Where the heavier nuclei go in HeH₄⁵⁺ as a piece of the face-centred cubic lattice

Sites 1–5 are fixed at (0,0,1), (1,0,0), (2,0,1), (3,1,1) and (4,1,0), in units of 0.9/√2. Arrangement I has He on 1; II has He on 2; III has He on 3; IV has He on 4; V has He on 5. The other sites hold protons. An electron in ℝ³ has H = −½Δ − Σ Zᵢ/rᵢ in atomic units, Zᵢ being the 5 charges and rᵢ its distances to them. How do I, II, III, IV and V rank by the ground energy E, and by E + U with the nuclear repulsion U?

Bounds are rounded outwards (lower ones down, upper ones up). Differences and the percentage come from the printed bounds.

First, each one's point group, its repulsion, and the upper bound from an atomic orbital exp(−Zᵢrᵢ) on the best site:
I (C₁): U = 5/0.9 + 2/√1.62 + 2/√2.43 + 3/√4.05 + 2/2.7 is in [10.64135, 10.64136]. Site 1 feels the potential 1/0.9 + 1/1.27 + 1/2.01 + 1/2.7 ≈ 2.77, and gives E ≤ −4.66.
II (C₁): U = 6/0.9 + 1/√1.62 + 3/√2.43 + 3/√4.05 + 1/2.7 is in [11.23792, 11.23793]. Site 2 feels the potential 2/0.9 + 1/1.56 + 1/2.01 ≈ 3.36, and gives E ≤ −5.18.
III (C₁): U = 6/0.9 + 2/√1.62 + 3/√2.43 + 2/√4.05 + 1/2.7 is in [11.52669, 11.52670]. Site 3 feels the potential 2/0.9 + 1/1.27 + 1/1.56 ≈ 3.65, and gives E ≤ −5.45.
IV (C₁): U = 6/0.9 + 1/√1.62 + 3/√2.43 + 3/√4.05 + 1/2.7 is in [11.23792, 11.23793]. Site 4 feels the potential 2/0.9 + 1/1.56 + 1/2.01 ≈ 3.36, and gives E ≤ −5.18.
V (C₁): U = 5/0.9 + 1/√1.62 + 3/√2.43 + 3/√4.05 + 2/2.7 is in [10.49718, 10.49719]. Site 5 feels the potential 1/0.9 + 1/1.56 + 1/2.01 + 1/2.7 ≈ 2.62, and gives E ≤ −4.52.

By Lieb's monotonicity theorem, E can't fall if none of the 10 distances shrinks. No matching of equal nuclei does that for any two of I, II, III, IV and V.

Write E = −k²/2. Relative to −½Δ + k²/2, each k/rᵢ has the eigenvalue 1/n on the nth shell of Sturmians (hydrogen orbitals with exponent k) about its site. Raising these to 1/(N+1) past shell N can only strengthen the attraction, and dropping them only weaken it, so finite matrices enclose E (Birman–Schwinger). The table has these enclosures, and how many of the 10 pairs they order.
N | I | II | III | IV | V | by E | by E+U | time
2 | [−6.00, −3.90] | [−6.20, −4.21] | [−6.25, −4.34] | [−6.17, −4.15] | [−5.93, −3.75] | 0 | 0 | 90 ms
4 | [−5.24, −4.83] | [−5.58, −5.22] | [−5.74, −5.46] | [−5.55, −5.20] | [−5.11, −4.72] | 4 | 1 | 0.2 s
6 | [−5.15, −5.03] | [−5.505, −5.407] | [−5.684, −5.610] | [−5.474, −5.376] | [−5.01, −4.89] | 9 | 7 | 0.5 s
9 | [−5.120, −5.083] | [−5.484, −5.453] | [−5.667, −5.642] | [−5.452, −5.420] | [−4.982, −4.946] | 10 | 9 | 5.7 s

N = 9 leaves open I/V in E + U. The ground state is invariant under its point group, and the same shells give a floor ρ under the second invariant level. So an invariant Gaussian trial function with variance σ² has Temple's E ≥ ⟨H⟩ − σ²/(ρ − ⟨H⟩).
I: 565 functions (15 s) give E ≤ ⟨H⟩ ≤ −5.106234 and σ² ≤ 0.000136; with ρ = −3.99, E(I) ≥ −5.106234 − 0.000136/1.116234 ≥ −5.10636.
V: 565 functions (16 s) give E ≤ ⟨H⟩ ≤ −4.968530 and σ² ≤ 0.000202; with ρ = −4.06, E(V) ≥ −4.968530 − 0.000202/0.90853 ≥ −4.96876.

With the best bounds above, the differences in E are II − III in [0.158, 0.214], IV − II in [0.001, 0.064], I − IV in [0.313, 0.346] and V − I in [0.13747, 0.13783]. So III < II < IV < I < V. The widest enclosure is 4.8% of the least difference between III and V, 0.67324. The differences in E + U are I − V in [0.00633, 0.00671], II − I in [0.218, 0.250], IV − II in [0.000, 0.065] and III − IV in [0.041, 0.099]. So V < I < II < IV < III.